A stack of three layers of electrons and holes

Fermions with the Coulomb interaction fill parallel planes, each with density 1/(πr_s²) and a neutralizing background in that plane, with no tunnelling. In Hartree units, we bound the ground-state energy per particle, ε, for d = 1, 2 and 5.

Layer | Height z | Charge | r_s | Flavours | Principal masses
1 | 0 | −1 | 1.5 | 1 | 1, 5
2 | d | 1 | 4 | 2 | 1, 9
3 | 2d | 1 | 3 | 4 | 0.5

Bounds on ε are rounded outwards (lower ones down, upper ones up). Gaps and the trial's gain come from the printed numbers.

A layer with ν flavours has kinetic energy at least t = 1/(ν m r_s²), and its Fermi sea has the exchange energy −8/(3π√ν r_s), with m the masses' geometric mean and exchange reduced by the ellipse. From above, each layer is independently a sea, a polarized sea or a crystal (a polarized determinant of Gaussians on a triangular lattice). Let x be its share of the particles.

Layer | Share x | t | Exchange | Best state | Kinetic | Potential
1 | 64/89 | 0.1988 | −0.544 | sea | 0.1988 | −0.5438
2 | 9/89 | 0.0104 | −0.139 | crystal | 0.0498 | −0.2358
3 | 16/89 | 0.0556 | −0.141 | sea | 0.0556 | −0.1415
So Σxt = 0.1540 and ε ≤ −0.282.

From below (Onsager, Lieb–Narnhofer), smear each charge of layer i, and its background, over a ball of radius Rᵢ, and let zᵢⱼ be the layers' distances. By Newton's theorem that can only lower repulsion, and leaves attraction alone if Rᵢ + Rⱼ ≤ zᵢⱼ. The smeared energy is positive, once the self-energies 3x/(5R) are added. A sheet's potential is −2πn|z|, so unsmearing the backgrounds costs xᵢ⟨|zᵢⱼ + h − h′| − zᵢⱼ⟩/r_s,j² for each ordered pair of layers, h and h′ being heights in their balls. Within a layer that's 18xR/(35r_s²). For hollow shells 3/5 and 18/35 become 1/2 and 2/3.

d = 1 | 1 | 2 | 3
R | 0.7 | 0.3 | 1.3
R/r_s | 0.47 | 0.075 | 0.43
self-energy | 0.6164 | 0.2022 | 0.0830
own background | 0.1151 | 0.0010 | 0.0134
Opposite charges about touch for 1–2 (0.7 + 0.3 ≤ 1) and 1–3 (0.7 + 1.3 ≤ 2). The overlap 2–3 (0.3 + 1.3 > 1) costs 0.0003. So ε ≥ 0.1540 − 0.9016 − 0.1295 − 0.0003, which certifies −0.878.

d = 2 | 1 | 2 | 3
R | 1.26 | 0.74 | 2.74
R/r_s | 0.84 | 0.19 | 0.91
self-energy | 0.3424 | 0.0820 | 0.0394
own background | 0.2071 | 0.0024 | 0.0281
Opposite charges about touch for 1–2 (1.26 + 0.74 ≤ 2) and 1–3 (1.26 + 2.74 ≤ 4). The overlap 2–3 (0.74 + 2.74 > 2) costs 0.0009. So ε ≥ 0.1540 − 0.4638 − 0.2376 − 0.0009, which certifies −0.549.

d = 5 | 1 | 2 | 3
R | 1.61 | 3.39 | 3.22
R/r_s | 1.1 | 0.85 | 1.1
self-energy | 0.2680 | 0.0179 | 0.0335
own background | 0.2646 | 0.0110 | 0.0331
Opposite charges about touch for 1–2 (1.61 + 3.39 ≤ 5). The overlap 2–3 costs less than 0.0001. So ε ≥ 0.1540 − 0.3194 − 0.3087 − 0.0001, which certifies −0.475.

ε ≥ | d = 1 | d = 2 | d = 5
equal shells | −0.962 (R = 0.5) | −0.577 (R = 1) | −0.526 (R = 1.47)
unequal shells | −0.766 | −0.538 | −0.499
unequal balls | −0.878 | −0.549 | −0.475
best gap/0.436, the trial's gain over Σxt | 111% | 59% | 44%